Ising model on the NbO net, with J₁, W₁, W₂ and h

The infinite NbO net consists of the integer points (x, y, z) with one or two odd coordinates, with metric R² = x² + y² + z². Each site has a spin σ = ±1, and H = Σ J σᵢσⱼ + Σ W σᵢσⱼσₖ − Σ h σᵢ, counting each pair once, with couplings labelled by symmetry class. W₁ acts on every image of the right triangle (1,0,0), (0,1,0), (1,1,0) (4 per site). W₂ acts on every image of the straight row (0,1,0), (1,1,0), (2,1,0) (2 per site).

class | R² | example | pairs per site
1 | 1 | (1,0,0) to (1,1,0) | 2

Bound the ground-state energy per site, E₀, for (J₁, W₁, W₂, h) = (3, 1, 1, 24), (5, 1, 2, 15) and (6, 1, −1, 1).

With spatial averages M = ⟨σ⟩, C = ⟨σᵢσⱼ⟩ and T = ⟨σᵢσⱼσₖ⟩, the energy per site is E = 2J₁C₁ + 4W₁T₁ + 2W₂T₂ − hM. An inequality that holds in every state of a small cluster can be averaged over all the cluster's symmetry images. That makes it a linear constraint on these moments in any configuration, periodic or not. Below, a, b, c, … are the values on a cluster's sites, in order, and brackets give the classes of their pairs. Each step adds a constraint that the last optimum violates, and minimizes E again. The steps were picked from a wider search, with the final certificate known.

For (3, 1, 1, 24), E = −24M + 6C₁ + 4T₁ + 2T₂. Term by term, E ≥ −36 at the moments (M, C₁, T₁, T₂) = (1, −1, −1, −1).
On the pair a (1,0,0), b (1,1,0) [in class 1], L₁ = ⟨(1−a)(1−b)⟩ = 1 − 2M + C₁ ≥ 0. It was −2 at the last optimum; now linear programming gives E ≥ −24 at (1, 1, −1, −1).
On the right triangle a (1,0,0), b (0,1,0), c (1,1,0), add these lines, whose means follow the arrows:
  −(a + b) → −2M
  −(ac + bc) → −2C₁
  2abc → 2T₁
Over 2³ states the least sum is −2, so L₂ = 1 − M − C₁ + T₁ ≥ 0. It was −2; now E ≥ −16 at (1, 1, 1, −1).
On (0,1,0), (1,1,0), (2,1,0), add:
  −(a + c) → −2M
  −(ab + bc) → −2C₁
  2abc → 2T₂
Over 2³ states the least sum is −2, so L₃ = 1 − M − C₁ + T₂ ≥ 0. It was −2, but (1/3, −1/3, −1, −1) still reaches −16.
On a (1,0,0), b (0,1,0), c (1,1,0), d (2,1,0), add:
  −c → −M
  abc + acd → 2T₁
  bcd → T₂
Over 2⁴ states the least sum is −2, so L₄ = 2 − M + 2T₁ + T₂ ≥ 0. It was −4/3; now E ≥ −15 at (1/2, 0, −1/2, −1/2).
On the centred square a (1,0,0), b (0,1,0), c (1,1,0), d (2,1,0), e (1,2,0), add:
  −(a + b + d + e) − 4c → −8M
  −(ac + bc + cd + ce) → −4C₁
  2(abc + acd + bce + cde) → 8T₁
  2(ace + bcd) → 4T₂
Over 2⁵ states the least sum is −8, so L₅ = 2 − 2M − C₁ + 2T₁ + T₂ ≥ 0. It was −1/2; now E ≥ −72/5 at (3/5, 1/5, −1/5, −1/5).
The certificate is E + 72/5 = (48/5)L₁ + (8/5)L₂ + (4/5)L₃ + (6/5)L₅, in which no term is negative. From above, a search of periodic cells suggests σ = −1 only where x + 3y + 2z ≡ 1 mod 6 (9-site cell). Per cell 8 of 18 pairs are antiparallel, and the moments are (5/9, 1/9, −1/3, −1/9), so −72/5 ≤ E₀ ≤ −128/9. The gap, (4/5)·(2/9) = 8/45, comes from L₃ = 2/9. The search did not close it.
Relative to the ordering energy (a uniformly random configuration’s energy minus this one’s), 128/9, the gap went 153%, 69%, 13%, 13%, 5.5%, 1.3%, and dropping one constraint widens it to 125% (L₁), 13% (L₂), 13% (L₃) or 5.5% (L₅). The simpler choice of σ = −1 only where x − z ≡ 0 mod 4 (6-site cell) has moments (2/3, 1/3, 0, 0), so the certificate's nonzero term is L₅ = 1/3, and it lies (6/5)·(1/3) = 2/5 above the lower bound.

For (5, 1, 2, 15), E = −15M + 10C₁ + 4T₁ + 4T₂. With L₁ to L₅, E ≥ −16 at (0, −1, −1/2, −1).
On the sites of L₃, add:
  a + c → 2M
  ab + bc → 2C₁
  2abc → 2T₂
Over 2³ states the least sum is −2, so L₆ = 1 + M + C₁ + T₂ ≥ 0. It was −1; now E ≥ −14 at (0, −1, −1, 0).
On the sites of L₂, add:
  a + b → 2M
  ac + bc → 2C₁
  2abc → 2T₁
Over 2³ states the least sum is −2, so L₇ = 1 + M + C₁ + T₁ ≥ 0. It was −1; now E ≥ −69/5 at (1/5, −3/5, −3/5, −3/5).
On the sites of L₅, add:
  a + b + d + e − 4c → 0
  ac + bc + cd + ce → 4C₁
  2(abc + acd + bce + cde) → 8T₁
  2(ace + bcd) → 4T₂
Over 2⁵ states the least sum is −8, so L₈ = 2 + C₁ + 2T₁ + T₂ ≥ 0. It was −2/5; now E ≥ −41/3 at (1/3, −1/3, −1/3, −1).
The certificate is E + 41/3 = (23/3)L₁ + (1/3)L₆ + 2L₈ + (5/3)(1 + T₂). Take σ = −1 only where x + y + z ≡ 0 mod 3 (9-site cell). Per cell 12 of 18 pairs are antiparallel, which matches the optimum, so E₀ = −41/3.
Relative to the ordering energy, 41/3, the gap went 17%, 2.4%, 0.98%, 0, and dropping one constraint reopens it to 112% (L₁), 2.4% (L₆) or 0.98% (L₈). For general couplings the multipliers are (2J₁ − 2W₁ + h)/3 on L₁, (4J₁ − 4W₁ − h)/3 on L₆, 2W₁ on L₈ and (6W₂ + h − 4J₁ − 2W₁)/3 on (1 + T₂). Varying h alone, the proof holds for 10 ≤ h ≤ 16.

For (6, 1, −1, 1), E = −M + 12C₁ + 4T₁ − 2T₂. With L₁ to L₈, E ≥ −14 at (0, −1, 0, 1).
On the sites of L₃, add:
  −(a + c) → −2M
  ab + bc → 2C₁
  −2abc → −2T₂
Over 2³ states the least sum is −2, so L₉ = 1 − M + C₁ − T₂ ≥ 0. It was −1; now E ≥ −12 at (0, −1, 0, 0).
The certificate is E + 12 = (3/2)L₁ + 4L₇ + 2L₉ + (9/2)(1 + C₁). Take σ = −1 only where x + y + z ≡ 0 mod 2 (6-site cell). Per cell 12 of 12 pairs are antiparallel, which matches the optimum, so E₀ = −12.
Relative to the ordering energy, 12, the gap went 17%, 0, and dropping one constraint reopens it to 8.3% (L₁), 42% (L₇) or 17% (L₉). As T₂ = (1/2)L₁ − L₉ + (1/2)(1 + C₁), any configuration within ε of E₀ has −(1/2)ε ≤ T₂ ≤ (1/3)ε.

The searches whose results were kept took 0.9 s.